Building the Kantorovich potential of three electrons on 10 sites of a triangular lattice

A finite lattice model has three electrons, at most one per site. Along two unit vectors at 60°, the sites are A (3,0), B (4,0), C (2,1), D (3,1), E (1,2), F (2,2), G (0,3), H (1,3), J (1,4), K (2,4):

     A B
    C D
   E F
  G H
     J K

The Coulomb pair energy 60/r is rounded to w = 60, 35, 30, 23, 20, 17, 17 at squared distances r² = 1, 3, 4, 7, 9, 12, 13. The mean occupations are ρ = A 0.2, B 0.1, C 0.8, D 0.2, E 0.2, F 0.2, G 0.1, H 0.2, J 0.8, K 0.2. A plan is a mixture of configurations (lists of occupied sites) with these means, and V is the least mean repulsion of any plan. No quantum state with these occupations has less.

The pair energies are
   B  C  D  E  F  G  H  J  K
A 60 60 60 30 35 20 23 17 17
B    35 60 23 30 17 20 17 17
C       60 60 60 30 35 23 20
D          35 60 23 30 23 23
E             60 60 60 30 23
F                35 60 35 30
G                   60 35 23
H                      60 35
J                         60

Given any potential u on the sites, call a configuration's repulsion minus its sum of u its net energy. If c is the lowest of the 120 net energies, averaging gives V ≥ c + Σ u_i ρ_i. Start from the Fermi–Amaldi potential, 2/3 of Σ_{j≠i} w_ij ρ_j, rounded: u = A 68, B 57, C 56, D 78, E 81, F 88, G 65, H 84, J 46, K 62. The lowest is AEK, with c = 70 − 68 − 81 − 62 = −141, so V ≥ −141 + 186 = 45.

If every lowest configuration has at most k electrons in a set S, but ρ(S) > k, raising u on S by δ gains δ(ρ(S) − k), until a fuller configuration ties. Each step scans many sets for an S with a large gain. It lists the configurations that are lowest, then one that ties with them soonest and its present net energy.
1. S = CJ has ρ = 1.6 but gets none from AEK. AEJ has 1 there, at 77 − 68 − 81 − 46 = −118, so δ = 23. Now u = (68, 57, 79, 78, 81, 88, 65, 84, 69, 62), c = −141, V ≥ 81.8.
2. S = CJ has ρ = 1.6 but gets at most 1 from AEJ, AEK. BCJ has 2 there, at 75 − 57 − 79 − 69 = −130, so δ = 11. Now u = (68, 57, 90, 78, 81, 88, 65, 84, 80, 62), c = −152, V ≥ 88.4.
3. S = ACDFGHK has ρ = 1.9 but gets 1 from AEJ, BCJ. AFJ has 2 there, at 87 − 68 − 88 − 80 = −149, so δ = 3. Now u = (71, 57, 93, 81, 81, 91, 68, 87, 80, 65), c = −155, V ≥ 91.1.
4. S = CEF has ρ = 1.2 but gets 1 from AEJ, AFJ, BCJ, CHK. CFJ has 2 there, at 118 − 93 − 91 − 80 = −146, so δ = 9. Now u = (71, 57, 102, 81, 90, 100, 68, 87, 80, 65), c = −164, V ≥ 92.9.
5. S = ACD has ρ = 1.2 but gets 1 from AEJ, AFJ, BCJ, CFJ, CHK. CDJ has 2 there, at 106 − 102 − 81 − 80 = −157, so δ = 7. Now u = (78, 57, 109, 88, 90, 100, 68, 87, 80, 65), c = −171, V ≥ 94.3.
6. S = G has ρ = 0.1 but gets none from AEJ, AFJ, BCJ, CDJ, CFJ, CHK. CGJ has 1 there, at 88 − 109 − 68 − 80 = −169, so δ = 2. Now u = (78, 57, 109, 88, 90, 100, 70, 87, 80, 65), c = −171, V ≥ 94.5.

The lowest configurations can now be mixed into ρ, and such a plan attains the bound:
probability | configuration | repulsion | sum of u
0.2 | AEJ | 30 + 17 + 30 = 77 | 248
0.2 | CDJ | 60 + 23 + 23 = 106 | 277
0.2 | CFJ | 60 + 23 + 35 = 118 | 289
0.2 | CHK | 35 + 20 + 35 = 90 | 261
0.1 | BCJ | 35 + 17 + 23 = 75 | 246
0.1 | CGJ | 30 + 23 + 35 = 88 | 259
Hence V = 0.2·77 + 0.2·106 + 0.2·118 + 0.2·90 + 0.1·75 + 0.1·88 = 94.5, which is 44.81 below the mean field, Σ_{i<j} w_ij ρ_i ρ_j = 139.31. Relative to that 44.81, the gap was 110% initially, 28% after step 1, 7.6% after step 3 and 0.45% after step 5.

A state with this density exceeds V by its mean net energy above c. The next configurations are DEJ (1 above), ACJ (4 above), CEJ (5 above), CFK (7 above), AEK (8 above) and BCH (8 above). So any state with this density, quantum or classical, whose repulsion is at most 94.6 has at least 90% of its probability on the eight lowest ones.